Pairing of 4 active spin-½ atoms in shells of a 2:1 oblate trap: quasi-spin bounds

Above one frozen level, the model keeps four levels at ε = 0, 1, 2, 3 (in model units), with room for Ω = 2, 4, 6, 9 time-reversed pairs. All 4 spin-½ atoms are paired (seniority 0). With p_j pairs in level j, and S₊ = Σ S_j₊ creating a pair in any state,
H = 2 p₂ + 4 p₃ + 6 p₄ − G S₊S₋, G = 0.4.
Bound the lowest energy E in this sector.

Bounds are rounded outwards (lower ones down, upper ones up), and the terms that go into them to the safe side. Gaps come from the printed numbers, unless stated otherwise.

The levels are quasi-spins 1, 2, 3, 9/2, with S_j₊S_j₋ = p_j(Ω_j − p_j + 1). The Fermi sea p = (2, 0, 0, 0) gives E ≤ 0 − 0.4·(2·1) = −0.8. The total quasi-spin is ≤ 21/2, so its Casimir gives S₊S₋ ≤ 2·20 = 40 and E ≥ 0 − 0.4·40 = −16. The state φ that attains 40 fills each level to 2/21, and has energy (2/21)·86 − 16 ≤ −7.80.

Schur complement. The state φ draws 2 of 21 places without replacement, so its energy variance is (2·19/20)·[436/21 − (86/21)²] ≤ 7.583. Orthogonal to φ the quasi-spin is ≤ 19/2, so S₊S₋ ≤ 1·19 and H ≥ 0 − 0.4·19 = −7.6. With φ's energy rounded down, the lower root of (−7.81 − E)(−7.6 − E) = 7.583 gives E ≥ −10.47.

Cooper pairs as bosons. Since p_j ≥ S_j₊S_j₋/Ω_j, Cauchy–Schwarz shows that each pair has at least the energy z, for any z < 0 with G Σ Ω_j/(2ε_j − z) ≤ 1. At z = −4.862 that sum is 0.4·(2/4.862 + 4/6.862 + 6/8.862 + 9/10.862) < 1, so E ≥ 2·(−4.862) ≥ −9.73.

Two-level pieces. Write H as a sum of three pieces, each with one step of the spectrum and a share of G, so that E is at least the sum of their minima. With q pairs above level k, a piece is tridiagonal in q, for two quasi-spins that Perron–Frobenius makes maximal.
k | piece | quasi-spins | q | lowest ≥
1 | 2 q − 0.14 S₊S₋ | 1, 19/2 | 0 to 2 | −2.364
2 | 2 q − 0.148 S₊S₋ | 3, 15/2 | 0 to 2 | −3.661
3 | 2 q − 0.112 S₊S₋ | 6, 9/2 | 0 to 2 | −3.410
Piece 1 has diagonal (−0.28, −0.94, −1.04) and off-diagonal −0.14·(√38, √72). Shifted by 2.364, its pivots are 2.08, 1.07, 0.00093 > 0.
Piece 2 has diagonal (−1.48, −1.108, −0.144) and off-diagonal −0.148·(√150, √168). Shifted by 3.661, its pivots are 2.18, 1.05, 0.00076 > 0.
Piece 3 has diagonal (−2.464, −0.352, 2.208) and off-diagonal −0.112·(√198, √192). Shifted by 3.410, its pivots are 0.946, 0.433, 0.049 > 0.
Summing all three, E ≥ −9.44.

Barta. No off-diagonal element of H is positive, so E is at least the least local energy Hψ/ψ of any ψ > 0. With the amplitude Π x_j^p_j on each placement of the 2 pairs, Hψ/ψ = Σ 2ε_j p_j − G[2 + (Σ p_j/x_j)(Σ (Ω_j − p_j) x_j)]. For x = 1, 0.7085, 0.5486, 0.4476, the five lowest of the 10 fillings p and the highest are
(0, 0, 2, 0): 8 − 0.4·(2 + 3.6457·11.0568) ≥ −8.924
(0, 2, 0, 0): 4 − 0.4·(2 + 2.8229·10.737) ≥ −8.924
(2, 0, 0, 0): 0 − 0.4·(2 + 2·10.154) ≥ −8.924
(0, 0, 0, 2): 12 − 0.4·(2 + 4.46828·11.2588) ≥ −8.923
(0, 0, 1, 1): 10 − 0.4·(2 + 4.057·11.1578) ≥ −8.907
(1, 0, 0, 1): 6 − 0.4·(2 + 3.2342·10.7064) ≥ −8.651
So E ≥ −8.924.

The projected BCS state (S₁₊ + 0.72 S₂₊ + 0.56 S₃₊ + 0.45 S₄₊)²|0⟩/2! has a squared norm of about 28.2, the t² coefficient of (1 + t)² (1 + 0.5184 t)⁴ (1 + 0.3136 t)⁶ (1 + 0.2025 t)⁹. It has ⟨p⟩ ≈ 0.480, 0.533, 0.498, 0.489 and, from unrounded values, Σ 2ε_j⟨p_j⟩ ≤ 5.99089 and ⟨S₊S₋⟩ ≥ 37.08539, so E ≤ 5.99089 − 0.4·37.08539 ≤ −8.8432. Barta's least and greatest local energies Hψ/ψ for a converged ψ > 0 (10 components, 9 ms) give −8.8439 ≤ E ≤ −8.8438, with ⟨p⟩ ≈ 0.481, 0.534, 0.492, 0.493. That upper bound is a gain of 8.0438 on the sea, of which this projected state misses 0.0075%.

The column G = 0.4 gives the gap from each lower bound above to −8.8438, as a share of that gain. The other two use their own gains, and retuned, unrounded bounds.
method | G = 0.1 | G = 0.4 | G = 1.6 | time
Casimir | 1851% | 89% | 15% | <1 ms
Schur | 1317% | 20% | 0.12% | <1 ms
bosons | 56% | 11% | 6.1% | 70 ms
two-level pieces | 193% | 7.4% | 0.25% | 20 ms
Barta | 67% | 1.0% | 0.025% | 20 ms